The magnetization curve of the spin-2 XXZ chain with single-ion anisotropy

Each site n ∈ ℤ has a spin Sₙ of length 2 (ħ = 1), and

H = H₀ − h Sᶻ_total, with H₀ = Σₙ [SˣₙSˣₙ₊₁ + SʸₙSʸₙ₊₁ + 1.5 SᶻₙSᶻₙ₊₁ + 0.25 (Sᶻₙ)²].

Bound M, the ground state's Sᶻ per site, for h ≥ 0.

Bounds on energies, M and h are rounded outwards (lower ones down, upper ones up). Widths come from the printed bounds.

Let e(h) be the ground-state energy per site. At h = 3, the translates of

K = 0.5 (Sˣ₁Sˣ₂ + Sʸ₁Sʸ₂) + 0.5 (Sˣ₂Sˣ₃ + Sʸ₂Sʸ₃) + 0.75 Sᶻ₁Sᶻ₂ + 0.75 Sᶻ₂Sᶻ₃ + 0.1 (Sᶻ₁)² + 0.05 (Sᶻ₂)² + 0.1 (Sᶻ₃)² − 0.7 Sᶻ₁ − 1.6 Sᶻ₂ − 0.7 Sᶻ₃

add up to H. The lowest sectors of K begin at −5.908 for total Sᶻ = −2 (15 states), −5.934 for −1 (18), −5.910 for 0 (19), −5.854 for 1 (18) and −5.897 for 2 (15). So e(3) ≥ −5.934.

Below, L ≤ e comes in the same way from clusters of up to five spins, with optimized weights. These are separate certificates, which are not printed, and L(3) = −5.652 improves on the bound from K. A matrix-product state with ⟨H₀⟩ ≤ ε and magnetization m (both rounded safely) gives e ≤ U = ε − hm, rounded up. Reversing all spins shows that M ≥ 0 for h > 0. A ground state at h is a trial state at h′, so (h′ − h)M ≤ U(h) − L(h′), and the best h′ on each side gives the last column. A cluster certificate proves M = 2 for h > 10.751.

h | ε | m | U | L | proved M
0 | −5.5008 | 0 | −5.5008 | −5.513 | within ±0.025
1 | −5.5008 | 0 | −5.5008 | −5.525 | 0 to 0.062
2 | −5.5008 | 0 | −5.5008 | −5.562 | 0 to 0.16
3 | −5.5008 | 0 | −5.5008 | −5.652 | 0 to 0.60
4 | −3.5475 | 0.6117 | −5.9943 | −6.093 | 0.34 to 0.81
5 | −2.6736 | 0.8061 | −6.7041 | −6.799 | 0.61 to 1.00
6 | −1.6307 | 0.9957 | −7.6049 | −7.696 | 0.80 to 1.18
7 | −0.4022 | 1.1847 | −8.6951 | −8.778 | 0.99 to 1.36
8 | 1.0209 | 1.3745 | −9.9751 | −10.047 | 1.19 to 1.53
9 | 2.6594 | 1.5672 | −11.4454 | −11.504 | 1.39 to 1.71
10 | 4.5306 | 1.7641 | −13.1104 | −13.15001 | 1.60 to 1.89
11 | 7 | 2 | −15 | −15 | 2

The trial energy −5.5008 exceeds L(3) by at most 0.152, so M ≤ 0.152/(3 − h) below 3. For 0 < h ≤ 2.25, this keeps M within 0 to 0.21. The trial state at h = 0 has, averaged over n, ⟨SˣₙSˣₙ₊₁ + SʸₙSʸₙ₊₁⟩ = −1.158, ⟨SᶻₙSᶻₙ₊₁⟩ = −3.490 and ⟨(Sᶻₙ)²⟩ = 3.568.

At h = 2, the rows 0 and 3 give (−5.513 + 5.5008)/2 ≤ M ≤ (−5.5008 + 5.652)/1. That interval depends on the cluster as follows. The row S₁S₂S₃ beats the −5.934 of K on the same cluster, because K has simple weights in place of the optimal ones.

cluster | L(0) | L(3) | M(2) | width, as a part of saturation | time
S₁S₂ | −6.56 | −6.588 | 0 to 1.09 | 55% | 0.05 s
S₁S₂S₃ | −5.582 | −5.907 | 0 to 0.41 | 21% | 0.1 s
S₁…S₄ | −5.574 | −5.717 | 0 to 0.22 | 11% | 0.9 s
up to 5 spins | −5.513 | −5.652 | 0 to 0.16 | 8.0% | 2 s

The rounded table can't prove an exactly flat plateau, but it limits how wide one can be. A state of magnetization M has ⟨H₀⟩ ≥ L + hM for every row of the first table. To be a ground state it must lie at or below every trial energy, which is possible only between the fields listed here for chosen values of M.

M | ⟨H₀⟩ ≥ | lowest h | highest h
0 | −5.513 | 0 | (−3.5475 + 5.513)/0.6117 ≤ 3.22
1 | −1.696 | (−1.696 + 2.6736)/(1 − 0.8061) ≥ 5.04 | (−0.4022 + 1.696)/(1.1847 − 1) ≤ 7.01